⁴⁶Ti in the f7/2–p3/2 shell model with a Gaussian force

⁴⁶Ti is modelled as two protons and four neutrons outside an inert ⁴⁰Ca core, in the finite basis of the orbits 0f7/2 and 1p3/2 at ε = 0 and 2.1 MeV. They interact only through the force v exp(−r₁₂²/(0.6 b)²), for oscillator orbitals of length b, with v = −72, −48, 0 and 0 MeV in triplet-even, singlet-even, triplet-odd and singlet-odd states. Bound the ground-state energy E, the lowest of 2,944 levels.

Bounds are rounded outwards (lower ones down, upper ones up). Gaps come from the printed numbers, and each set of other percentages is rounded to sum to 100%, counting any unlisted rest.

Diagonal elements of the interaction V, in MeV:
f7/2–f7/2, J = 0…7: −1.41, −1.14, −0.40, −0.63, −0.21, −0.63, −0.13, −1.36
f7/2–p3/2, J = 2…5: −0.58, −0.66, −0.13, −1.27 (T = 0) and −0.58, −0.03, −0.20, 0 (T = 1)
p3/2–p3/2, J = 0…3: −1.04, −0.96, −0.28, −1.24
Between J = 0 pairs in f7/2, p3/2, V ≈ [−1.41, −0.52; −0.52, −1.04].

Average over all determinants of protons (f7/2)², neutrons (f7/2)⁴. Pair counts times means of the unrounded V, isospin 0 then 1, are 4.5·(−0.9767) + 10.5·(−0.2489) for f7/2–f7/2. With Σε = 0, this centroid gives E ≤ −7.00.

H is the sum over 15 pairs of V + (ε₁ + ε₂)/5, whose lowest eigenvalues, with their (J, T), are at least −1.600 (0, 1), −1.360 (7, 0), −1.304 (1, 0) and −1.258 (5, 0). So E ≥ 15·(−1.600) ≥ −24.00. By Yang's bound one pair state holds at most 6·20/(2·24) = 5/2 pairs, so filling the multiplets gives E ≥ (15/2)·(−1.600) + (15/2)·(−1.360) ≥ −22.20.

Minimizing ⟨H⟩ over two-body density matrices that obey necessary conditions gives a lower bound. Coupled to good angular momentum, the matrix has 30 entries, with ⟨T²⟩ ≥ 2. D, Q and G require ⟨O†O⟩ ≥ 0 for O = aa, a†a† and a†a, and T1 and T2 require ⟨O†O + OO†⟩ ≥ 0 for a†a†a† and a†a†a, in blocks labelled by the rank and isospin of O. Where a row's optimum clearly violates a block not yet imposed, one is named. The last row gives up isospin averaging, to fix exactly Z = 2 valence protons.
conditions | blocks, largest size | E ≥ | gap | violated eigenvalue | time
D | 12, 3 | −24.00 | 310% | G(1, 0): −1.3 | 20 ms
DQ | 24, 3 | −24.00 | 310% | G(1, 0): −1.3 | 30 ms
DG | 28, 4 | −12.58 | 34% | T2(9/2, 1/2): −0.091 | 30 ms
DQG | 40, 4 | −12.58 | 34% | T2(9/2, 1/2): −0.091 | 30 ms
+T1 | 58, 12 | −12.58 | 34% | T2(9/2, 1/2): −0.091 | 80 ms
+T2 | 79, 34 | −11.63 | 12% | – | 0.2 s
+sharp Z | 86, 68 | −11.41 | 6.3% | – | 2 s
From above, Hartree–Fock (0.1 s) gives −9.62 and diagonalization (2,944 states, 0.1 s) gives −11.15. So −11.41 ≤ E ≤ −11.15 MeV, with the lower bound from the +sharp Z row, whose own certificate isn't printed. Gaps to that upper bound are shares of 4.15 MeV, the trial state's gain below the centroid.

In the trial state, the DQG certificate's squares make up its gap of 1.43 MeV (D 50%, G 50%). Of its 16 G blocks, these matter most. Listed, from unrounded values, are the lowest eigenvalue at the DQ optimum, the MeV lost if the block is dropped, its squares' value in the trial state, and the main transitions in its leading square.
block | eigenvalue | loss | value | transitions
(5, 0) | −1.32 | 0.73 | 0.12 | 53% p3/2→f7/2, 44% f7/2→f7/2
(3, 0) | −1.32 | 0.64 | 0.08 | 72% f7/2→f7/2, 25% p3/2→f7/2
(1, 0) | −1.32 | 0.59 | 0.05 | 98% p3/2→p3/2
(7, 0) | −1.32 | 0.16 | 0.14 | 100% f7/2→f7/2
(2, 0) | −0.67 | 0.081 | 0.07 | 85% p3/2→f7/2, 14% f7/2→p3/2
(1, 1) | −0.22 | 0.027 | 0.23 | 58% p3/2→p3/2, 42% f7/2→f7/2

The orbits' occupations (uncertified), and the number of pairs in the fullest J = 0 isotriplet, with I the total spin:
optimum | f7/2 | p3/2 | pairs | ⟨I²⟩
DQ | 5.27 | 0.73 | 15.00 | −342.9
DQG | 5.69 | 0.31 | 2.68 | 0.0
+T1 | 5.69 | 0.31 | 2.68 | 0.0
+T2 | 5.73 | 0.27 | 2.23 | 1.7
Hartree–Fock | 5.77 | 0.23 | 0.92 | 27.1
diagonalization | 5.83 | 0.17 | 2.31 | 0.0

The lowest level of each of these spins, with the same H, has these two lower bounds and upper bound:
I | DQG | +T2, proton number fixed exactly | E ≤
0 | −12.58 | −11.41 | −11.15
2 | −12.53 | −11.33 | −10.44
4 | −12.41 | −11.12 | −9.99
6 | −12.19 | −10.76 | −9.82
8 | −11.81 | −10.24 | −9.09
10 | −11.29 | −9.53 | −8.64
These figures can't order I = 2 against I = 0. Above the I = 0 level, I = 4 lies at 0.03 to 1.42, I = 6 lies at 0.39 to 1.59 and I = 8 lies at 0.91 to 2.32 MeV, and I = 10 lies above it too.